A Delsarte–Yudin test of an eigenspace embedding of the point graph of a generalized quadrangle of order (5, 25) as a ground state of 1/(r² + 2) on S¹⁰⁴

N = 756 classical particles lie on the unit sphere in ℝ¹⁰⁵, and r is the chord between two. The energy E sums 1/(r² + 2) over all 285390 pairs, and E₀ is its minimum. The candidate is the vertices of the point graph of a generalized quadrangle of order (5, 25), which is distance-regular with intersection array {130, 125; 1, 26}, projected on the eigenspace −26 of its adjacency matrix and normalized.

Bounds are rounded outwards (lower ones down, upper ones up).

A vertex has 130, 625 others at graph distances 1, 2. The eigenvalue equation for the inner products t_i at distance i reads 130t₁ = −26, 1 + 4t₁ + 125t₂ = −26t₁, so they are −1/5, 1/25. Their squares sum to 36/5 over all vertices, which confirms the dimension 756/(36/5) = 105.

With t = x·y = 1 − r²/2, a pair has f(t) = 1/(4 − 2t). The zonal polynomials of S¹⁰⁴ are P₁ = t, P₂ = (105t² − 1)/104, P₃ = (107t³ − 3t)/104, P₄ = (11663t⁴ − 642t² + 3)/11024, … Decimals are calculated from unrounded values, and then rounded.
t | partners n | f | P₂ | P₃ | P₄
−1/5 | 130 | 5/22 | 2/65 | −4/1625 | −157/430625
1/25 | 625 | 25/98 | −1/125 | −17/15625 | 3761/20703125
So E/N = ½ Σ n f = 203725/2156. The candidate's structure factors S_k = 1 + Σ n P_k are S₁ = 0, S₂ = 0, S₃ = 0, S₄ = 35316/33125, so it's a 3-design. Any configuration's S_k are sums of squares, and for h = Σ c_k P_k,
2E/N = 756c₀ − h(1) + Σ n (f − h) + Σ_(k≥1) c_k S_k.
A bound needs h ≤ f and c₁, c₂, … ≥ 0.

Equality needs h to touch f at each of the candidate's values of t, tangentially. That takes degree 3, which the design's strength covers. The divided differences of f at −1/5, −1/5, 1/25, 1/25 are
order 0: 5/22, 5/22, 25/98, 25/98
order 1: 25/242, 125/1078, 625/4802
order 2: 625/11858, 3125/52822
order 3: 15625/581042
Newton's products expand as
t + 1/5 = 1/5 + P₁
(t + 1/5)² = 26/525 + (2/5) P₁ + (104/105) P₂
(t + 1/5)²(t − 1/25) = 8/4375 + (696/13375) P₁ + (312/875) P₂ + (104/107) P₃
So h = 0.2505933101 + 0.1257879536 P₁ + 0.06179374624 P₂ + 0.02613738058 P₃. The slack f − h = (15625/581042)(t + 1/5)²(t − 1/25)²/(2 − t) is nonnegative on [−1, 1).

Hence E₀/N ≥ (756c₀ − h(1))/2 ≈ (756 × 0.2505933101 − 269785/581042)/2. Both slack sums vanish exactly on the candidate, so it is a ground state, and 94.492115 ≤ E₀/N ≤ 94.492116. Newton's products have no negative coefficient on P₁, P₂, …, so the proof works for every f with nonnegative derivatives: the candidate is universally optimal in Cohn and Kumar's sense.

Lower degrees give 94.31 (degree 1, contacts at −0.001) and 94.442 (degree 2, contacts at −1, 0.007).